The second D level of four bosons on a centre of charge 4, by projecting the repulsion

Four identical spinless bosons of unit mass and charge −1 move around a fixed charge Z = 4. In the continuum and in atomic units, H = Σᵢ(pᵢ²/2 − 4/rᵢ) + Σᵢ<ⱼ 1/rᵢⱼ. The sector D has L = 2 and even parity, with multiplets at E₁ ≤ E₂ ≤ …. Enclose E₂.

Bounds and ranges are rounded outwards (lower ends down, upper ends up), with the blocks' levels rounded down. The shares kept and each step's gap come from the printed numbers.

Without repulsion the orbitals lie at −8/n², and D begins with 1s³3d at −24.889; 1s³4d at −24.5; 1s³5d at −24.32. So E₂ ≥ −24.5. As Z → ∞ the second level becomes 1s³4d. The hydrogenic Slater integrals of 1s³4d, in units of Z, are F⁰ = 5/8 for 1s²; F⁰ = 121973/1953125, G² = 32192/48828125 for 1s4d.

For a projector P on pair functions, Cauchy–Schwarz gives 1/r₁₂ ≥ P(P r₁₂ P)⁻¹P (Bazley). With a single function this replaces ⟨1/r₁₂⟩ by 1/⟨r₁₂⟩. At Z = 4 the six pairs of 1s³4d D are:
pair | number | ⟨1/r₁₂⟩ | ⟨r₁₂⟩ | share kept
1s² S | 3 | F⁰ = 2.500 | 0.5469 | 73%
1s4d D | 3 | F⁰ + G²/5 = 0.2503 | 5.265 | 76%
Summed over pairs, that keeps 6.06 of a repulsion of 8.25.

Let P cover all pairs from 1s, 3d–4d, so that a boson outside this set feels no repulsion. Lower all omitted orbitals of each l to the first of them, written for instance ≥5d (Fox). This comparison Hamiltonian splits into blocks. The inner block, with all four in the set, has 31 states, starting at −18.529 and −18.099. The others have infinitely degenerate levels. Here are the lowest few, one for each symmetry of the core, which is named by its largest component:
1s³ S + ≥5d: −18.515 − 8/25 ≥ −18.835
1s² S + ≥2p, ≥2p: −14.172 − 8/4 − 8/4 ≥ −18.172
1s²4d D + ≥2s: −14.396 − 8/4 ≥ −16.396
The first undercuts −18.099, so E₂ ≥ −18.835.

Next we add hydrogenic shells or compact orbitals r^(l+j) exp(−8r), j = 0, 1, …, whose one-boson levels are also replaced by lower bounds. Compact (1,1) means one s and one p in all. At each step E₂ lies above the lesser of the two block columns, and below full CI in the same orbitals, all verified in interval arithmetic. Gaps are relative to 7.179, the best CI energy's rise above −24.5, and times leave out the integrals and the other moves.
step | added | states | inner block's second level | lowest other block | CI | gap | seconds | other moves tried, and their gaps
1 | 1s, 3d–4d | 31 | −18.099 | S + ≥5d at −18.835 | −15.806 | 42% | 0.04 | –
2 | compact (1,1) | 77 | −17.477 | S + ≥5d at −18.209 | −16.089 | 30% | 0.02 | 5d–6d: 30%
3 | 5d–6d | 454 | −17.902 | S + ≥7d at −18.053 | −16.789 | 18% | 0.07 | compact (2,2,1): 21%
4 | compact (2,2,1) | 1392 | −17.574 | S + ≥2p, ≥2p at −17.740 | −17.106 | 8.8% | 0.2 | 7d–8d: 16%
5 | compact (3,3,2,1) | 4669 | −17.449 | S + ≥2p, ≥2p at −17.704 | −17.237 | 6.5% | 1 | 2p, 7d–8d: 7.3%
6 | 2p, 7d–8d | 11542 | −17.465 | S + ≥9d at −17.533 | −17.262 | 3.8% | 4.6 | –
7 | compact (5,4,3,2) | 27534 | −17.416 | S + ≥9d at −17.484 | −17.321 | 2.3% | 5.7 | 9d–10d: 3.3%
8 | 9d–10d | 43537 | −17.417 | S + ≥11d at −17.452 | −17.321 | 1.8% | 8.3 | –
Step 3 moves the limiting block's ≥5d to ≥7d, worth 8(1/25 − 1/49) = 0.157, and the bound, now set by S + ≥7d, gains 0.156. Step 6 moves the limiting block's ≥2p to ≥3p for two bosons, worth 8(1/4 − 1/9 + 1/4 − 1/9) = 2.22, and the bound, now set by S + ≥9d, gains 0.171. The block S + ≥11d still limits the last step. Further shells weren't added, within the limits set on the ladder. Thus −17.452 ≤ E₂ ≤ −17.321, from step 8.

These diagnostics are uncertified, and use unrounded values. The last CI state's repulsion of 6.12 comes mainly from the pair symmetries below. The fourth column is the share that the projection misses in each step's own CI state, or a dash if that has no such pairs. The last is how far the second inner level, whichever state that then is, falls if this symmetry's repulsion is dropped.
symmetry | pairs | repulsion | missed at steps 1–8 | fall
S | 2.99 | 5.92 | 27%, 6.7%, 6.7%, 2.7%, 1.8%, 1.8%, 1.4%, 1.4% | 6.62
D | 2.99 | 0.188 | 19%, 20%, 1.1%, 1.2%, 1.1%, 0.20%, 0.21%, 0.16% | 0.468
P° | 0.01 | 0.0135 | –, 21%, 21%, 7.1%, 3.5%, 3.4%, 2.6%, 2.6% | 0.0156
In all 0.083 is missed, 99% of it in S pairs, against a last gap of 0.131 that includes a drop of 0.035 to the block S + ≥11d. Traces aside, the CI state (in brackets, the inner block's) has 2.993 (2.994) s, 0.006 (0.006) p and 1.000 (1.000) d bosons, and in unscreened orbitals it includes 40% (40%) 1s³7d, 20% (21%) 1s³6d, 16% (15%) 1s³8d and 9.2% (9.2%) 1s³4d.

The D continuum starts at the lowest S level of three bosons, which a separate calculation puts in [−17.30, −17.29]. So E₂ is bound by 0.02 to 0.17. Step 8's other eigenvalues put E₁ in [−17.452, −17.345]. With the inner block's next level in place of its second, the best step gives only E₃ ≥ −17.452, which proves no gap above E₂.

Beyond first order, Δ = E₂ + (49/32)Z² − 2.06275Z lies in [−1.203, −1.072]. Projection and CI at other charges give:
Z = 6 (1s, 3d–7d + 25 compact): E₂ in [−43.941, −43.830], Δ in [−1.193, −1.081]
Z = 10 (1s, 3d–5d + 25 compact): E₂ in [−133.810, −133.571], Δ in [−1.313, −1.073]